The quadrupole moment Θ_xx of chloroprene from energy bounds alone

Chloroprene, C₄H₅Cl, is the planar all-trans zigzag CH₂–C(Cl)–CH–CH₂, numbered 1 to 4 in that order, with Cl5 on C2. Its chain bonds lie in the yz plane at ±30° to +y, with the even atoms towards +z, and all its angles are 120°. It has C1–C2 = 1.35, C2–C3 = 1.47, C3–C4 = 1.35, C2–Cl5 = 1.75 and C–H = 1.09 Å. Ĥ is the Coulomb Hamiltonian of 6 π electrons (40 more are frozen) in 5 orbitals: π₁² π₂² π₃² of Hartree–Fock (RHF) in cc-pVDZ, and the 2 virtual π combinations closest to the STO-3G space. Its rounded integrals define a finite-basis problem, not the continuum one. Energies are in mEh, with totals counted from E(RHF) = −613.849 Eh. The Fock levels are π₁ −523 (53% on Cl5), π₂ −417 (40% on Cl5), π₃ −328 (35% on C1), π₄ 201 (34% on C1) and π₅ 358 (34% on C3). Percentages are uncertified weights of orbitals on atoms and, below, of vectors in excitations i → a of the RHF determinant (only the largest are listed).

ψ is the lowest of 50 ¹A′ states (in Cs), and A is the quadrupole moment Θ_xx, ½Σq(3x² − r²) over all charges q, about the centre of nuclear charge (in ea₀²). Operators are projected on these states. Enclose ⟨A⟩ in ψ from the concavity of the lowest energy of Ĥ + λA, using a sharp floor under the second level and these trial states, found anew at each λ in fixed orbitals: Ritz vectors in the Hartree–Fock determinant's Krylov spaces. Bounds are rounded outwards. Widths are taken from the printed bounds; other table entries, intermediate steps and diagnostics use unrounded values.

As exceptions, the worked example's bounds on ⟨A⟩, its δ, each λ* and ratios quoted in the text come from the printed numbers. The Ritz bound U is rounded up, and Temple's L down.

Shell by shell, RHF gives −20.069 (nuclei and frozen electrons) + 2×1.138 (π₁) + 2×2.635 (π₂) + 2×3.737 (π₃) ≈ −5.05. A's spectrum lies between A₋ = −12.5 and A₊ = 8.3. With ψ as a trial state, the lowest ¹A′ level of Ĥ + λ(A + 5) obeys E₀(λ) ≤ E₀(0) + λ(⟨A⟩ + 5). So ⟨A⟩ is enclosed by a Ritz bound U ≥ E₀(0) and Temple's L = E − σ²/(β − E) ≤ E₀(±λ), where E and σ are a trial state's mean energy and spread. β is the second level (at λ = 0, 25% π₂ → π₄) rounded down, and is proved by an untimed Cholesky factorization after lifting the lowest state. λ is in mEh per ea₀².

Krylov 4 (4 functions) has U = −51.913. At λ = 5, L = −51.9242 − 9.7422²/(287 + 51.9242) ≈ −52.205, so ⟨A⟩ ≥ −5 + (−52.205 + 51.913)/5 ≈ −5.06. At λ = −5, L = −53.2815 − 10.382²/(272 + 53.2815) ≈ −53.613, so ⟨A⟩ ≤ −5 + (−51.913 + 53.613)/5 ≈ −4.66.
λ | E | σ | β | L | ⟨A⟩
−20 | −65.862 | 12.1 | 243 | −66.338 | ≤ −4.27
−10 | −56.047 | 10.8 | 263 | −56.415 | ≤ −4.54
−5 | −53.282 | 10.4 | 272 | −53.613 | ≤ −4.66
−2 | −52.294 | 10.2 | 277 | −52.608 | ≤ −4.65
−1 | −52.076 | 10.1 | 278 | −52.385 | ≤ −4.52
0 | −51.914 | 10.0 | 280 | −52.217 | –
1 | −51.806 | 9.95 | 281 | −52.104 | ≥ −5.20
2 | −51.754 | 9.90 | 283 | −52.047 | ≥ −5.07
5 | −51.924 | 9.74 | 287 | −52.205 | ≥ −5.06
10 | −53.295 | 9.60 | 293 | −53.562 | ≥ −5.17
20 | −60.053 | 10.1 | 301 | −60.334 | ≥ −5.43

Summed over excited states, the uncertified curvature −E₀″(0) is χ = 2×2.01²/461 (58% π₂ → π₄) + 2×2.92²/532 (65% π₁ → π₄) + 2×0.968²/659 (71% π₁ → π₅) + … ≈ 0.0551. If the uncertainty δ = U − L(0) = 0.304 and χ stayed constant, ±λ would give a width of 2δ/λ + χλ, which is least, 0.37, at λ* = √(0.608/0.0551) ≈ 3.3. Of the actual 0.40, rounding aside, about 69% comes from curvature, 21% from the errors of L and the rest from the error of U.

For each trial space, trying round λ in a range set by λ*, the excitation gap and A's spread, and with the width in units of 0.186, the distance from RHF's −5.050 to the uncertified true −4.864:
trial | dimension | ms each | δ | λ* | best λ tried | lower | upper | width
RHF | 1 | <0.1 | 130 | 69 | 50, −20 | −12 | 5 | 91
Krylov 2 | 2 | <0.1 | 13 | 22 | ±20 | −6.2 | −3.3 | 16
Krylov 4 | 4 | 0.1 | 0.30 | 3.3 | ±5 | −5.06 | −4.66 | 2.2
Krylov 6 | 6 | 0.2 | 0.017 | 0.79 | ±1 | −4.909 | −4.820 | 0.48
Krylov 8 | 8 | 0.2 | 0.0016 | 0.24 | ±0.2 | −4.878 | −4.851 | 0.15

From Krylov 4 to Krylov 8, δ shrinks 190-fold and the width 15-fold. The RHF value, −5.0497, is first excluded by Krylov 6, and Krylov 8 proves that correlation in this space raises ⟨A⟩ by 0.171 to 0.199 ea₀². ⟨A⟩ is negative, as Krylov 2 is the first to prove. Of the uncertified shift, 0.186, changes of occupation (chiefly π₁ −0.021, π₂ −0.038, π₃ −0.088, π₄ +0.094 and π₅ +0.053) supply 0.163. The other 0.023 is off-diagonal, A_pq times the density matrix, with its largest terms from π₃–π₅ (2×2.08×(−0.00793) ≈ −0.033), π₁–π₄ (2×1.61×0.00878 ≈ 0.028) and π₂–π₄ (2×1.73×0.00643 ≈ 0.022).

Varying C1–C2, with new orbitals, Krylov 8 gives:
C1–C2 | RHF value | β − U | δ | λ | lower | upper
1.20 Å | −4.49 | 393 | 0.00050 | ±0.2 | −4.336 | −4.321
1.35 Å | −5.05 | 332 | 0.0016 | ±0.2 | −4.878 | −4.851
1.50 Å | −5.58 | 284 | 0.0045 | ±0.5 | −5.394 | −5.343
1.60 Å | −5.9 | 260 | 0.0082 | ±0.5 | −5.724 | −5.654

So ⟨A⟩ falls at each step from 1.20 Å to 1.60 Å.